Lattice gas on the ABC-stacked kagome lattice, with V₁, V₂, V₃ and V₃′

The infinite ABC-stacked kagome lattice has sites (3,0,0), (1,1,0), (0,1,1), repeated with periods (2,0,1), (0,2,−1) and (−2,2,1), with metric R² = x² + xy + y² + 4z². Each site has an occupation n = 0 or 1, and H = Σ V nᵢnⱼ, counting each pair once, with couplings labelled by symmetry class.

class | R² | example | pairs per site
1 | 3 | (3,0,0) to (1,1,0) | 2
2 | 5 | (1,1,0) to (0,1,1) | 2
3 | 8 | (−2,1,0) to (0,1,1) | 2
3′ | 8 | (0,3,0) to (0,1,1) | 1

Bound the least energy per site E₀ at each density θ from 0 to 1/2, for (V₁, V₂, V₃, V₃′) = (3, 2, 1, 1), (20, 9, 17, 7) and (6, 1, 3, 3).

With spatial averages θ = ⟨n⟩ and P = ⟨nᵢnⱼ⟩, the energy per site is E = 2V₁P₁ + 2V₂P₂ + 2V₃P₃ + V₃′P₃′. An inequality that holds in every state of a small cluster can be averaged over all the cluster's symmetry images. That makes it a linear constraint on these moments in any configuration, periodic or not. Below, a, b, c, … are the values on a cluster's sites, in order, and brackets give the classes of their pairs. Coexisting domains of two structures attain the chord between their points (θ, E). Kanamori's method proves a chord to be E₀ by writing E minus the chord as a sum of nonnegative terms.

For (3, 2, 1, 1), E = 6P₁ + 4P₂ + 2P₃ + P₃′. A search of periodic cells suggests these structures, with moments (θ, P₁, P₂, P₃, P₃′):
I: the empty lattice; (0, 0, 0, 0, 0); E = 0
II: particles only at (1,0,2), with periods (2,2,0), (−2,4,0), (0,2,2) (6-site cell, space group C2/m); (1/6, 0, 0, 0, 0); E = 0
III: particles only at (1,−2,0), (1,1,0), (−1,3,1), (1,0,2), (0,3,3), (0,1,4), with periods (0,4,−2), (−4,4,2), (6,0,0) (24-site cell, space group C2/c); (1/4, 0, 0, 0, 1/6); E = 1/6
IV: particles only where x + 2z ≡ 1 mod 4 (6-site cell, space group C2/c); (1/3, 0, 0, 1/6, 1/3); E = 2/3
V: particles only where x + z ≡ 0 mod 2 (6-site cell, space group C2/m); (1/2, 1/6, 1/3, 0, 0); E = 7/3

Chord I–II is exact, as E = 6P₁ + 4P₂ + 2P₃ + P₃′ ≥ 0.
On the octahedron a (1,1,0), b (−1,2,0), c (0,3,0), d (0,1,1), e (1,2,1), f (−1,3,1) [ab, ac, bc, de, df, ef in class 1; ad, ae, bd, bf, ce, cf in 2; af, be, cd in 3′], the integer N = a+b+c+d+e+f has ⟨N⟩ = 6θ and ⟨N²⟩ = 6θ + 12P₁ + 12P₂ + 6P₃′, so (N−1)(N−2) ≥ 0 gives L₁ = 1 − 6θ + 6P₁ + 6P₂ + 3P₃′ ≥ 0.
Chord II–III is exact, as E − (2θ − 1/3) = (1/3)L₁ + 4P₁ + 2P₂ + 2P₃ ≥ 0.
On the rectangle a (2,−1,0), b (1,1,0), c (1,−1,1), d (0,1,1) [ab, cd in 1; ac, bd in 2; ad, bc in 3], N = a+b+c+d has ⟨N⟩ = 4θ and ⟨N²⟩ = 4θ + 4P₁ + 4P₂ + 4P₃, so (N−1)(N−2) ≥ 0 gives L₂ = 1 − 4θ + 2P₁ + 2P₂ + 2P₃ ≥ 0.
Chord III–IV is exact, as E − (6θ − 4/3) = (1/3)L₁ + L₂ + 2P₁ ≥ 0.
On (2,−1,0), (3,0,0), (1,1,0) [all pairs in class 1], (a+b+c−1)(a+b+c−2) ≥ 0 gives L₃ = 1 − 3θ + 3P₁ ≥ 0.
On the sites of L₁, N = a+b+c+d+e+f has ⟨N⟩ = 6θ and ⟨N²⟩ = 6θ + 12P₁ + 12P₂ + 6P₃′, so (N−2)(N−3) ≥ 0 gives L₄ = 1 − 4θ + 2P₁ + 2P₂ + P₃′ ≥ 0.
Chord IV–V is exact, as E − (10θ − 8/3) = L₂ + (2/3)L₃ + L₄ ≥ 0.

So at chemical potential μ the ground state has θ = 1/6 for 0 < μ < 2, θ = 1/4 for 2 < μ < 6 and θ = 1/3 for 6 < μ < 10. A linear program at fixed θ also bounds E₀, starting from the range that the one-site moment leaves each term alone (Fréchet's inequalities). The table gives its bound at the θ of II, III, IV and V as larger clusters are admitted, and the worst gap there, relative to the 11/12 by which V beats a random arrangement with the same θ, which has E = 13/4.

θ | 1/6 | 1/4 | 1/3 | 1/2 | gap
each term alone (Fréchet) | 0 | 0 | 0 | 0 | 255%
plus L on ≤ 3 sites | 0 | 0 | 0 | 1 | 145%
plus L on ≤ 4 sites | 0 | 0 | 1/3 | 5/3 | 73%
plus L on ≤ 6 sites | 0 | 1/6 | 2/3 | 7/3 | 0

For (20, 9, 17, 7), E = 40P₁ + 18P₂ + 34P₃ + 7P₃′. The candidates are:
I: θ = 0, E = 0
II: θ = 1/6, E = 0
III: θ = 1/4, E = 7/6
VI: particles only at (1,1,0), (1,2,1), with periods (2,2,0), (−2,4,0), (0,2,2) (6-site cell, space group C2/c); (1/3, 0, 1/6, 0, 0); E = 3
V: θ = 1/2, E = 38/3

Chord I–II is exact, as E = 40P₁ + 18P₂ + 34P₃ + 7P₃′ ≥ 0.
Chord II–III is exact, as E − (14θ − 7/3) = (7/3)L₁ + 26P₁ + 4P₂ + 34P₃ ≥ 0.
Chord III–VI is exact, as E − (22θ − 13/3) = (7/3)L₁ + 2L₂ + 22P₁ + 30P₃ ≥ 0.
Chord VI–V is exact, as E − (58θ − 49/3) = 2L₂ + (22/3)L₃ + 7L₄ + 30P₃ ≥ 0.
So θ = 1/6 for 0 < μ < 14, θ = 1/4 for 14 < μ < 22 and θ = 1/3 for 22 < μ < 58. At θ = 1/2 the linear program's bound, with Fréchet's inequalities always kept, drops from 38/3 to 35/3 without L₂ and 9 without L₃. No other single L matters there.

For (6, 1, 3, 3), E = 12P₁ + 2P₂ + 6P₃ + 3P₃′. The candidates are:
I: θ = 0, E = 0
II: θ = 1/6, E = 0
VI: θ = 1/3, E = 1/3
V: θ = 1/2, E = 8/3

Chord I–II is exact, as E = 12P₁ + 2P₂ + 6P₃ + 3P₃′ ≥ 0.
Chord II–VI is exact, as E − (2θ − 1/3) = (1/3)L₁ + 10P₁ + 6P₃ + 2P₃′ ≥ 0.
Chord VI–V is exact, as E − (14θ − 13/3) = (10/3)L₃ + L₄ + 6P₃ + 2P₃′ ≥ 0.
So θ = 1/6 for 0 < μ < 2 and θ = 1/3 for 2 < μ < 14. At θ = 1/2 the linear program's bound drops from 8/3 to 1 without L₃. No other single L matters there.

The searches whose results were kept took 0.02 s, with candidate clusters and inequalities already listed.